Bound states of a waveguide junction with four leads

· · · · ↑ · A →
· · · B C D E ·
· · F G · · · ·
· H I J · · · ·
· K L M · · · ·
← N O P · · · ·
· · · ↓ · · · ·

The lettered columns are 3, 2, 3, 2, 2 and 2 wide, and the rows, from the top, 2, 3, 2, 2, 3 and 2 high. Each arrow continues its row or column to infinity. With hard walls, bound the eigenvalues λₙ of −∇² below the continuum.

Bounds are rounded outwards (lower ones down, upper ones up). Gaps and binding energies come from the printed numbers.

The leads are 2 and 3 wide, so the continuum's edge is π²/9 = 1.096623. Cutting off the leads and separating these pieces, with Neumann conditions on all sides that aren't entirely wall, can only lower any level that lies below the edge:

piece | size | hard on | levels/π²
A | 2×2 | left, top | too high: (1/4)² + (1/4)² = 1/8
BCDE | 9×3 | left, right | (1/9)² + 0 = 1/81; (2/9)² + 0 = 4/81; too high: (1/3)² + 0 = 1/9
FGIJLMOP | 5×9 | right | (1/10)² + 0 = 1/100; (1/10)² + (1/9)² = 181/8100; (1/10)² + (2/9)² = 481/8100; (3/10)² + 0 = 9/100; (3/10)² + (1/9)² = 829/8100; too high: (1/10)² + (1/3)² = 109/900
HKN | 3×7 | bottom, top | 0 + (1/7)² = 1/49; 0 + (2/7)² = 4/49; too high: (1/3)² + (1/7)² = 58/441

With nine values below 1/9, at most nine levels lie there. Hard walls around HIJKLMNOP (8×7, with 113/3136, 65/784 and 305/3136) prove at least three.

Cut each lead off. A hard wall at the cut raises the levels. A Robin wall with the coefficient κ = √(t − ε), where t is that lead's threshold, can only lower any level that lies below the energy ε. With ε at the edge, finite elements (Lehmann–Goerisch from below, Ritz from above) bracket the count:

lead kept, in widths | Robin levels ≥ | hard levels ≤ | count | time
0 | 0.3004, 0.6479, 0.7403, 0.9479, 1.125 | 0.3138, 0.6681, 0.8333, 1.006, 1.191 | 4 | 0.5 s
1/2 | 0.3072, 0.6582, 0.7763, 0.9549, 1.129 | 0.3080, 0.6601, 0.7919, 0.9618, 1.137 | 4 | 0.6 s
3/2 | 0.3075, 0.6589, 0.7834, 0.9557, 1.127 | 0.3077, 0.6591, 0.7841, 0.9562, 1.131 | 4 | 0.6 s

Putting ε at each level gives the lower bounds below, and trial tails that decay at the rate κ give the upper ones. Binding is the edge minus the upper bound.

n | widest lead's κ | lower | upper | binding/edge | gap/binding
1 | 0.8881 | 0.307597 | 0.307599 | 72.0% | 0.00025%
2 | 0.6614 | 0.659022 | 0.659032 | 39.9% | 0.0023%
3 | 0.5593 | 0.783719 | 0.783726 | 28.5% | 0.0022%
4 | 0.3749 | 0.955959 | 0.955993 | 12.8% | 0.024%

So exactly four levels lie below the edge. The maps give the trial probabilities in percent (uncertified), with the sign of ψ, or ± where both signs matter.

n = 1, with under 1% in the leads:
 ·  ·  ·  ·  · <1
 ·  · <1 <1 <1 <1
 ·  1  2  ·  ·  ·
 3 11  9  ·  ·  ·
15 30 19  ·  ·  ·
 2  5  3  ·  ·  ·

n = 2, with under 1% in the leads:
  ·   ·   ·   ·   ·  <1
  ·   ·  +3  +1  <1  <1
  ·  +5 +17   ·   ·   ·
 <1 +11 +23   ·   ·   ·
−12  ±8  ±5   ·   ·   ·
 −6  −6  −3   ·   ·   ·

n = 3, with 3% in the leads:
  ·   ·   ·   ·   ·  <1
  ·   ·  <1  <1  <1  <1
  ·  −1  <1   ·   ·   ·
 −8  −4  ±1   ·   ·   ·
−24  ±7 +26   ·   ·   ·
 −2  +4 +20   ·   ·   ·

n = 4, with 1% in the leads:
  ·   ·   ·   ·   ·  <1
  ·   · +35 +25  +7  +1
  ·  <1 +11   ·   ·   ·
 −1  −3  ±1   ·   ·   ·
 ±3  ±3  −3   ·   ·   ·
 +3  +2  +1   ·   ·   ·